Is there a gap in a four-state chain with the moves 01 ↔ 10, 03 ↔ 21 and 12 ↔ 30?

Each site of an infinite chain has the states |0⟩, |1⟩, |2⟩, |3⟩, and H = Σhᵢ, where hᵢ acts on 2 consecutive sites as P₁ + 2P₂ + 2P₃, with orthogonal projectors on
P₁: |01⟩ − 2|10⟩
P₂: |03⟩ − 2|21⟩
P₃: |12⟩ − |30⟩
Bound Δ, the infimum of the positive spectrum over all finite defects and domain walls between zero-energy states.

Lower bounds on the levels εₘ are rounded down.

The moves conserve the counts N(1) − N(2) and N(1) + N(3). Up to period 3, the repeating patterns on which no term acts are 0, 1, 2, 3, 02, 13, 23, 002, 022, 113, 133, 223 and 233.

On 3 sites, h₁+h₂ splits the strings on which it acts into connected classes:
001 010 100 (and 1 more with this spectrum): [[1,−2,0], [−2,5,−2], [0,−2,4]]/5, eigenvalues 0, 3/5, 7/5
003 021 (and 7 more with this spectrum): [[2,−4], [−4,8]]/5, eigenvalues 0, 2
012 030 102 201 210: [[6,−5,−2,0,0], [−5,7,0,0,−4], [−2,0,4,0,0], [0,0,0,1,−2], [0,−4,0,−2,12]]/5, characteristic polynomial x(125x⁴ − 750x³ + 1390x² − 845x + 112), eigenvalues 0, 0.182, 0.837, 1.93, 3.05
013 103 121 301 310: [[1,−2,0,0,0], [−2,6,−4,0,0], [0,−4,13,−5,0], [0,0,−5,6,−2], [0,0,0,−2,4]]/5, characteristic polynomial x(125x⁴ − 750x³ + 1360x² − 905x + 178), eigenvalues 0, 0.339, 0.896, 1.39, 3.37
032 212 230: [[2,−4,0], [−4,13,−5], [0,−5,5]]/5, characteristic polynomial x(5x² − 20x + 12), eigenvalues 0, (10 − 2√10)/5, (10 + 2√10)/5
123 303 321: [[5,−5,0], [−5,7,−4], [0,−4,8]]/5, characteristic polynomial x(5x² − 20x + 18), eigenvalues 0, (10 − √10)/5, (10 + √10)/5

Lower bounds. Let εₘ be the least nonzero level of m consecutive terms with open ends. Terms more than 1 apart commute, so their products are ≥ 0, and ‖h‖ ≤ 2. Squaring the block and adding its translates, as Knabe did, then gives Δ ≥ (mεₘ − 2)/(m − 1), which no length below makes positive. A semidefinite program also looks for a γ for which H² − γH splits into positive m-term pieces and positive distant products, so Δ ≥ γ.
m | largest matrix | εₘ ≥ | in the class of | unknowns in the program | γ | seconds
2 | 5 | 0.1816 | 012 | 3 | fails (≈ −0.94) | 0.02
3 | 10 | 0.0720 | 0120 | 40 | fails (≈ −0.25) | 0.08
4 | 22 | 0.0230 | 00112 | 381 | fails (≈ −0.085) | 0.3
5 | 54 | 0.00864 | 013200 | – | not run | 0.2
6 | 123 | 0.00220 | 0001112 | – | not run | 0.9

Upper bounds. H maps a finite defect in such patterns only to other shapes and positions of it, and any positive level among these is at least Δ (z is the Bloch phase per step, tried at ±1). A search of dozens of defects for low levels gave these examples:
- …000 333… and …000 21 333… form a closed class, which stays in place. On it 5H = [[2,−4], [−4,8]]. Here there is 1 zero mode, and the next level is 2.
- …000 1 000… only hops, in steps of 1. On it 5H = 5 − 2z − 2z⁻¹. At z = 1 this is 1/5.
- …222 01 222…, …222 10 222… and …222 030 222… form a closed class, which travels in steps of 1. On it 5H = [[6,−2,−5], [−2,12,−4z], [−5,−4z⁻¹,7]]. Its rank is 2 at z = 1, with null vector (2, 1, 2), but 3 at z = −1. So a band rises continuously from zero, as about 0.052 times the squared change in wave number.

Hence Δ = 0, and no block of any length could give a positive bound.